The transverse-field Ising model on a 12-site fragment of the triangular lattice, at Γ = 4

With Pauli matrices on 12 sites, H = C − Γ Σ Xᵢ and C = Σ J ZᵢZⱼ over 16 bonds:
J = 1 on 1–2, 1–7, 2–3, 2–7, 3–4, 3–8, 4–5, 4–8, 5–6, 5–9, 6–9, 8–10, 8–11, 10–11, 10–12, 11–12
Bound the lowest energy E₀.

Bounds are rounded outwards (lower ones down, upper ones up), and the values g(b) are rounded down before they are summed. Errors come from the printed bounds.

C is least, −8, in 54 configurations, such as {1,3,4,6,7,9,10,11} down, which frustrates 1–7, 3–4, 6–9, 10–11. So −8 − 12×4 = −56 ≤ E₀ ≤ −48, the energy with every X = 1. Give each site half of its bonds' energy, of size at most ½Σ|J|. Xᵢ anticommutes with that, so E₀ ≥ −5×√(4² + 1²) − 6×√(4² + 1.5²) − √(4² + 2²) ≥ −50.720.

No off-diagonal element is positive, so E₀ ≥ min Hψ/ψ over configurations, for any ψ > 0 (Barta). Take ψ = r^(C/2) with r = 0.891. If flipping site i raises C by 2bᵢ, then Hψ/ψ = Σ g(bᵢ) with g(b) = −b/2 − 4×0.891ᵇ, which is at least −4.521 at b = 4, −4.33 at 3, −4.176 at 2, −4.064 at 1, −4 at 0, −3.99 at −1, −4.039 at −2, −4.155 at −3, −4.347 at −4. The worst configuration at each value of C:
C | configurations | down spins of the worst | Hψ/ψ
−8 | 54 | {1,3,4,6,7,9,10,11} | g(4) + 2g(3) + g(2) + 4g(1) + 4g(0) ≥ −49.613
−6 | 324 | {1,3…7,10,11} | g(4) + g(3) + 2g(2) + 3g(1) + 3g(0) + 2g(−1) ≥ −49.375
−4 | 648 | {1,3,4,7,10,11} | g(4) + g(3) + g(2) + 4g(1) + 2g(0) + g(−1) + 2g(−2) ≥ −49.351
−2 | 756 | {1,2,3,4,6,7,9,10,11} | g(4) + g(3) + g(2) + 3g(1) + 2g(0) + g(−1) + 2g(−2) + g(−3) ≥ −49.442
0 | 774 | {1,3,5,7} | 3g(3) + g(1) + 4g(0) + 2g(−2) + 2g(−3) ≥ −49.442
2 | 648 | {1,3,6,7} | 2g(3) + g(2) + 3g(0) + 2g(−1) + 2g(−2) + 2g(−3) ≥ −49.204
4 | 416 | {2,5} | 2g(3) + 4g(0) + 2g(−1) + g(−2) + 2g(−3) + g(−4) ≥ −49.336
6 | 264 | {1,5} | g(3) + g(2) + 3g(0) + 2g(−1) + g(−2) + 3g(−3) + g(−4) ≥ −49.337
8 | 130 | {1,6} | 2g(2) + 2g(0) + 2g(−1) + g(−2) + 4g(−3) + g(−4) ≥ −49.338
10 | 52 | {2} | g(3) + 2g(0) + g(−1) + 3g(−2) + 4g(−3) + g(−4) ≥ −49.404
12 | 24 | {1} | g(2) + g(0) + g(−1) + 3g(−2) + 5g(−3) + g(−4) ≥ −49.405
14 | 4 | {1,2,7} | 2g(−1) + 5g(−2) + 4g(−3) + g(−4) ≥ −49.142
16 | 2 | {} | 5g(−2) + 6g(−3) + g(−4) ≥ −49.472
So Barta's bound is E₀ ≥ −49.613.

The eigenvector certifies −48.89694 ≤ E₀ ≤ −48.89693. It has mean X ≈ 0.98, and weight ≈ 0.033 on the 54 minima of C. Optimized Barta and Rayleigh bounds, with sizes counted after symmetry, and errors from that upper end relative to the 0.89693 that it gains below −48:
  log ψ ∝ C (1 parameter): −49.582 (76%) and −48.8933 (0.40%)
  a weight per bond (8 parameters): −49.282 (43%) and −48.8941 (0.32%)
  + ZᵢZⱼ at distance 2 (13 parameters): −48.955 (6.5%) and −48.89687 (<0.01%)
  + all ZᵢZⱼ (23 parameters, 0.1 s): −48.928 (3.5%) and −48.89692 (<0.01%)
  + any function of each bᵢ (28 parameters, 0.3 s): −48.9024 (0.61%) and −48.89693 (<0.01%)
Minimizing ⟨H⟩ subject only to ⟨O†O⟩ ≥ 0 needs no enumeration. It gives −48.908 (1.2%; 75 moments) with O spanned by 1 and single Paulis, −48.908 (1.2%; 154 moments) with bond ZZ too and −48.89696 (<0.01%; 813 moments, 1 s) with all bond strings.

The two simple lower bounds at other fields, each retuned, with wC shared out among the sites and the rest bounded by C's minimum:
Γ | w | anticommutation ≥ | r | Barta ≥ | E₀ ≤
0.25 | 0.1 | −10.62 | 0.47 | −9.59 | −8.97
1 | 0.4 | −18.47 | 0.698 | −16.20 | −14.82
3 | 1 | −39.55 | 0.8604 | −38.02 | −37.15
10 | 1 | −121.12 | 0.9525 | −120.70 | −120.38